Frustration among ten commuting Pauli strings on four qubits

Each site has a spin ½ with Pauli matrices X, Y, Z, and a string is a product of these. Using the relations among its commuting terms, find the lowest eigenvalue E₀ of
  (a) H = 2Z₁Y₃ − 2Z₂Y₄ − 4Y₁Z₂X₃ + 2X₁Z₂Z₃ − 5Z₁X₂Z₄ − 2Y₁X₃Y₄ + 2X₂Y₃Z₄ + 2Y₂Y₃X₄ + 4Z₁Z₂Y₃Y₄ − 3Y₁Y₂Z₃Z₄
  (b) H = −X₁X₃ − 2Y₂Y₄ + Y₁Y₂Y₃ − Y₁Y₃Y₄ + Z₁Z₃Y₄ − Z₂X₃Z₄ − Y₁Z₂Z₃X₄ + X₁Y₂X₃Y₄ + Z₁Z₂Y₃X₄ − Z₁X₂Y₃Z₄
  (c) H = 2Z₁Z₃ + 2Y₂Z₄ − 2Y₁Y₂Y₃ − 2X₁Y₂X₃ + Z₁X₂Y₄ + 2Y₁Y₃Z₄ − X₁X₃Z₄ + Z₂Z₃X₄ − 2X₂Z₃Y₄ + Z₁Y₂Z₃Z₄
  (d) H = −2X₁X₃ + 2Z₂Y₄ + 2Y₁Z₂Y₃ + 2Z₁Z₂Z₃ − 2X₁Y₂X₄ + 2X₁X₂Z₄ − Y₁Y₃Y₄ + Z₁Z₃Y₄ − X₁Z₂X₃Y₄ − 2Y₁Y₂Z₃Z₄

(a) Give each string the sign that H favours: g₁ = −Z₁Y₃, g₂ = Z₂Y₄, g₃ = Y₁Z₂X₃, g₄ = −X₁Z₂Z₃, g₅ = Z₁X₂Z₄, g₆ = Y₁X₃Y₄, g₇ = −X₂Y₃Z₄, g₈ = −Y₂Y₃X₄, g₉ = −Z₁Z₂Y₃Y₄, g₁₀ = Y₁Y₂Z₃Z₄. With the projectors uₖ = (1 − gₖ)/2,
  H = −28 + 4u₁ + 4u₂ + 8u₃ + 4u₄ + 10u₅ + 4u₆ + 4u₇ + 4u₈ + 8u₉ + 6u₁₀.

Where a product is −1, at least one factor is −1. Among the frustrated products are
  g₂g₇g₈ = (Y₂Y₃X₄)(−Y₂Y₃X₄) = −1, so u₂ + u₇ + u₈ ≥ 1
  g₄g₆g₉ = (Z₁Z₂Y₃Y₄)(−Z₁Z₂Y₃Y₄) = −1, so u₄ + u₆ + u₉ ≥ 1
With weights 4 and 4 they add up to 4u₂ + 4u₄ + 4u₆ + 4u₇ + 4u₈ + 4u₉ ≥ 8. No coefficient exceeds H's, so E₀ ≥ −28 + 8 = −20.

The strings g₁, g₂, g₃ and g₅ are independent, so some state has g₁ = g₂ = g₃ = g₅ = 1. In it
  g₄ = −g₁g₃ = −1
  g₆ = g₂g₃ = 1
  g₇ = g₁g₅ = 1
  g₈ = −g₁g₂g₅ = −1
  g₉ = g₁g₂ = 1
  g₁₀ = g₁g₃g₅ = 1
It pays for g₄ and g₈, and has energy −28 + 4 + 4 = −20. The bounds meet, so E₀ = −20.

(b) Let g₁ = X₁X₃, g₂ = Y₂Y₄, g₃ = −Y₁Y₂Y₃, g₄ = Y₁Y₃Y₄, g₅ = −Z₁Z₃Y₄, g₆ = Z₂X₃Z₄, g₇ = Y₁Z₂Z₃X₄, g₈ = −X₁Y₂X₃Y₄, g₉ = −Z₁Z₂Y₃X₄, g₁₀ = Z₁X₂Y₃Z₄. Then
  H = −11 + 2u₁ + 4u₂ + 2u₃ + 2u₄ + 2u₅ + 2u₆ + 2u₇ + 2u₈ + 2u₉ + 2u₁₀.

Among the frustrated products are
  g₁g₂g₈ = (X₁Y₂X₃Y₄)(−X₁Y₂X₃Y₄) = −1, so u₁ + u₂ + u₈ ≥ 1
  g₁g₇g₉ = (Z₁Z₂Y₃X₄)(−Z₁Z₂Y₃X₄) = −1, so u₁ + u₇ + u₉ ≥ 1
  g₂g₃g₄ = (−Y₁Y₃Y₄)(Y₁Y₃Y₄) = −1, so u₂ + u₃ + u₄ ≥ 1
  g₂g₉g₁₀ = (−Z₁X₂Y₃Z₄)(Z₁X₂Y₃Z₄) = −1, so u₂ + u₉ + u₁₀ ≥ 1
  g₇g₈g₁₀ = (−Z₁X₂Y₃Z₄)(Z₁X₂Y₃Z₄) = −1, so u₇ + u₈ + u₁₀ ≥ 1
With weights 1, 1, 2, 1 and 1 they add up to 2u₁ + 4u₂ + 2u₃ + 2u₄ + 2u₇ + 2u₈ + 2u₉ + 2u₁₀ ≥ 6, so E₀ ≥ −11 + 6 = −5.

The strings g₁, g₂, g₃ and g₆ are independent, so some state has g₁ = g₂ = g₆ = 1, g₃ = −1. In it
  g₄ = −g₂g₃ = 1
  g₅ = −g₁g₂g₃ = 1
  g₇ = −g₂g₃g₆ = 1
  g₈ = −g₁g₂ = −1
  g₉ = g₁g₂g₃g₆ = −1
  g₁₀ = −g₁g₃g₆ = 1
It pays for g₃, g₈ and g₉, and has energy −11 + 2 + 2 + 2 = −5. The bounds meet, so E₀ = −5.

(c) Let g₁ = −Z₁Z₃, g₂ = −Y₂Z₄, g₃ = Y₁Y₂Y₃, g₄ = X₁Y₂X₃, g₅ = −Z₁X₂Y₄, g₆ = −Y₁Y₃Z₄, g₇ = X₁X₃Z₄, g₈ = −Z₂Z₃X₄, g₉ = X₂Z₃Y₄, g₁₀ = −Z₁Y₂Z₃Z₄. Then
  H = −16 + 4u₁ + 4u₂ + 4u₃ + 4u₄ + 2u₅ + 4u₆ + 2u₇ + 2u₈ + 4u₉ + 2u₁₀.

Among the frustrated products are
  g₁g₂g₁₀ = (Z₁Y₂Z₃Z₄)(−Z₁Y₂Z₃Z₄) = −1, so u₁ + u₂ + u₁₀ ≥ 1
  g₁g₆g₇ = (−X₁X₃Z₄)(X₁X₃Z₄) = −1, so u₁ + u₆ + u₇ ≥ 1
  g₂g₈g₉ = (−X₂Z₃Y₄)(X₂Z₃Y₄) = −1, so u₂ + u₈ + u₉ ≥ 1
With weights 2, 2 and 2 they add up to 4u₁ + 4u₂ + 2u₆ + 2u₇ + 2u₈ + 2u₉ + 2u₁₀ ≥ 6, so E₀ ≥ −16 + 6 = −10.

The strings g₁, g₂, g₃ and g₅ are independent, so some state has g₁ = g₂ = g₃ = g₅ = 1. In it
  g₄ = g₁g₃ = 1
  g₆ = g₂g₃ = 1
  g₇ = −g₁g₂g₃ = −1
  g₈ = −g₁g₂g₅ = −1
  g₉ = g₁g₅ = 1
  g₁₀ = −g₁g₂ = −1
It pays for g₇, g₈ and g₁₀, and has energy −16 + 2 + 2 + 2 = −10. The bounds meet, so E₀ = −10.

(d) Let g₁ = X₁X₃, g₂ = −Z₂Y₄, g₃ = −Y₁Z₂Y₃, g₄ = −Z₁Z₂Z₃, g₅ = X₁Y₂X₄, g₆ = −X₁X₂Z₄, g₇ = Y₁Y₃Y₄, g₈ = −Z₁Z₃Y₄, g₉ = X₁Z₂X₃Y₄, g₁₀ = Y₁Y₂Z₃Z₄. Then
  H = −17 + 4u₁ + 4u₂ + 4u₃ + 4u₄ + 4u₅ + 4u₆ + 2u₇ + 2u₈ + 2u₉ + 4u₁₀.

Among the frustrated products are
  g₁g₂g₉ = (−X₁Z₂X₃Y₄)(X₁Z₂X₃Y₄) = −1, so u₁ + u₂ + u₉ ≥ 1
  g₁g₃g₄ = (Z₁Z₂Z₃)(−Z₁Z₂Z₃) = −1, so u₁ + u₃ + u₄ ≥ 1
  g₂g₅g₆ = (X₁X₂Z₄)(−X₁X₂Z₄) = −1, so u₂ + u₅ + u₆ ≥ 1
  g₄g₆g₁₀ = (−Y₁Y₂Z₃Z₄)(Y₁Y₂Z₃Z₄) = −1, so u₄ + u₆ + u₁₀ ≥ 1
  g₅g₈g₁₀ = (−Y₁Y₂Z₃Z₄)(Y₁Y₂Z₃Z₄) = −1, so u₅ + u₈ + u₁₀ ≥ 1
With weights 2, 2, 2, 2 and 2 they add up to 4u₁ + 4u₂ + 2u₃ + 4u₄ + 4u₅ + 4u₆ + 2u₈ + 2u₉ + 4u₁₀ ≥ 10, so E₀ ≥ −17 + 10 = −7.

The strings g₁, g₂, g₃ and g₅ are independent, so some state has g₁ = g₂ = g₃ = 1, g₅ = −1. In it
  g₄ = −g₁g₃ = −1
  g₆ = −g₂g₅ = 1
  g₇ = g₂g₃ = 1
  g₈ = g₁g₂g₃ = 1
  g₉ = −g₁g₂ = −1
  g₁₀ = −g₁g₂g₃g₅ = 1
It pays for g₄, g₅ and g₉, and has energy −17 + 4 + 4 + 2 = −7. The bounds meet, so E₀ = −7.